Bounds on the spin states of a dimer of e_g ions with four electrons

The cluster has four orbitals and four electrons, with model parameters in eV:
- ion A: orbitals z² and x²−y² at ε = 0, with z² raised by 0.3; U = 1.5, J = 0.3
- ion B: orbitals z² and x²−y² at ε = −2, with z² raised by 0.3; U = 1.5, J = 0.3
Each atom has Σ εᵢnᵢ + U Σ nᵢ↑nᵢ↓, plus Kanamori's (U − 5J/2)nᵢnⱼ − 2J Sᵢ·Sⱼ + J(c†ᵢ↑c†ᵢ↓cⱼ↓cⱼ↑ + h.c.) for each pair of its orbitals. The hopping −t Σσ (c†ᵢσ cⱼσ + h.c.) has t = 0.6 for A(z²)–B(z²).

E(S) is this finite model's lowest energy with total spin S, measured from −2.7 eV, the rounded minimum without hopping. Which spin is lowest, and how much of the Hilbert space does a proof need?

Bounds are rounded outwards (lower ones down, upper ones up, after a tiny safety margin that can shift even round values). Unless stated otherwise, differences and percentages come from the printed numbers, and those marked ≤ are rounded up.

Write n(s) for an atom with n electrons and spin s. The atomic multiplets used below are
- A: 1(1/2) at 0; 2(1) at 0.9; 2(0) at 1.5; 3(1/2) at 3.6
- B: 1(1/2) at −2; 2(1) at −3.1; 2(0) at −2.5; 3(1/2) at −2.4

Sort the states of spin S into classes by the multiplet on each atom. If a state's parts have lengths xₖ, then ⟨H⟩ ≥ Σ fₖxₖ² − 2Σ τₖₗxₖxₗ, where fₖ is class k's atomic energy and τₖₗ, for l < k, is the norm of the hopping between two classes. So this comparison matrix's lowest eigenvalue bounds E(S) from below. H also conserves the parity of the electron count in each of {A(z²), B(z²)}, A(x²−y²) and B(x²−y²), so each parity sector can have its own matrix, and E(S) is at least the least of their bounds. Numerically a lowest state lies in (even, odd, odd) for S = 0 and 1. There the matrix has four classes for S = 0 and five classes for S = 1.

class | A B | f | τ to earlier rows, S = 0 | τ to earlier rows, S = 1 | x² at the bound, S = 0 | true weight
1 | 1(1/2) 3(1/2) | 0.3 | – | – | 0.533 | 0.533
2 | 2(1) 2(1) | 0.5 | 0.735 to 1 | 0.600 to 1 | 0.426 | 0.426
3 | 2(0) 2(1) | 1.1 | no such state | 0.424 to 1 | – | –
4 | 2(1) 2(0) | 1.1 | no such state | 0.424 to 1 | – | –
5 | 2(0) 2(0) | 1.7 | 0.424 to 1 | no such state | 0.028 | 0.028
6 | 3(1/2) 1(1/2) | 4.3 | 0.735 to 2, 0.424 to 5 | 0.600 to 2, 0.424 to 3, 0.424 to 4 | 0.013 | 0.013

With their entries unrounded, the matrices' lowest eigenvalues are at least −0.4532 and −0.4226. Next, keep all states below a cut in f. Alone they give an upper bound. Keeping their coupling to the rest, whose own block is replaced by floors from its comparison matrix, gives a lower bound. For S = 0 the cuts keep 5, 14 and 19 of 20 states. The last row is a verified diagonalization, and the others took 0.09 s in all.

method | E(0) | E(1)
classes by charge alone | ≥ −0.902 | ≥ −0.693
classes by multiplet | ≥ −0.454 | ≥ −0.423
classes by multiplet and parity | ≥ −0.454 | ≥ −0.423
cut at 1 eV | [−0.454, −0.341] | [−0.423, −0.250]
cut at 3 eV | [−0.454, −0.391] | [−0.423, −0.363]
cut at 6 eV | [−0.454, −0.453] | [−0.423, −0.422]
all states | [−0.4532, −0.4531] | [−0.4226, −0.4225]

For S = 0 the multiplet bound in the sector shown is tight to 10⁻⁶ eV before rounding. The ground state is a singlet, as the same diagonalization puts the spins not shown at or above 0.49 eV, and the triplet is 30.5 to 30.7 meV higher. Given its upper bound, the rows down to classes by multiplet already exclude the other spin shown.

With every hopping scaled, the bound by multiplet and parity and a numerical eigenvector give these brackets.

factor | E(0) | E(1) | width/|E(0)|
0.25 | [−0.01346, −0.01343] | [−0.02109, −0.02105] | ≤0.23%
0.5 | [−0.05273, −0.05251] | [−0.08015, −0.07974] | 0.42%
1.5 | [−0.9448, −0.9358] | [−0.90656, −0.90655] | 0.96%
2 | [−1.518, −1.497] | [−1.41926, −1.41925] | 1.4%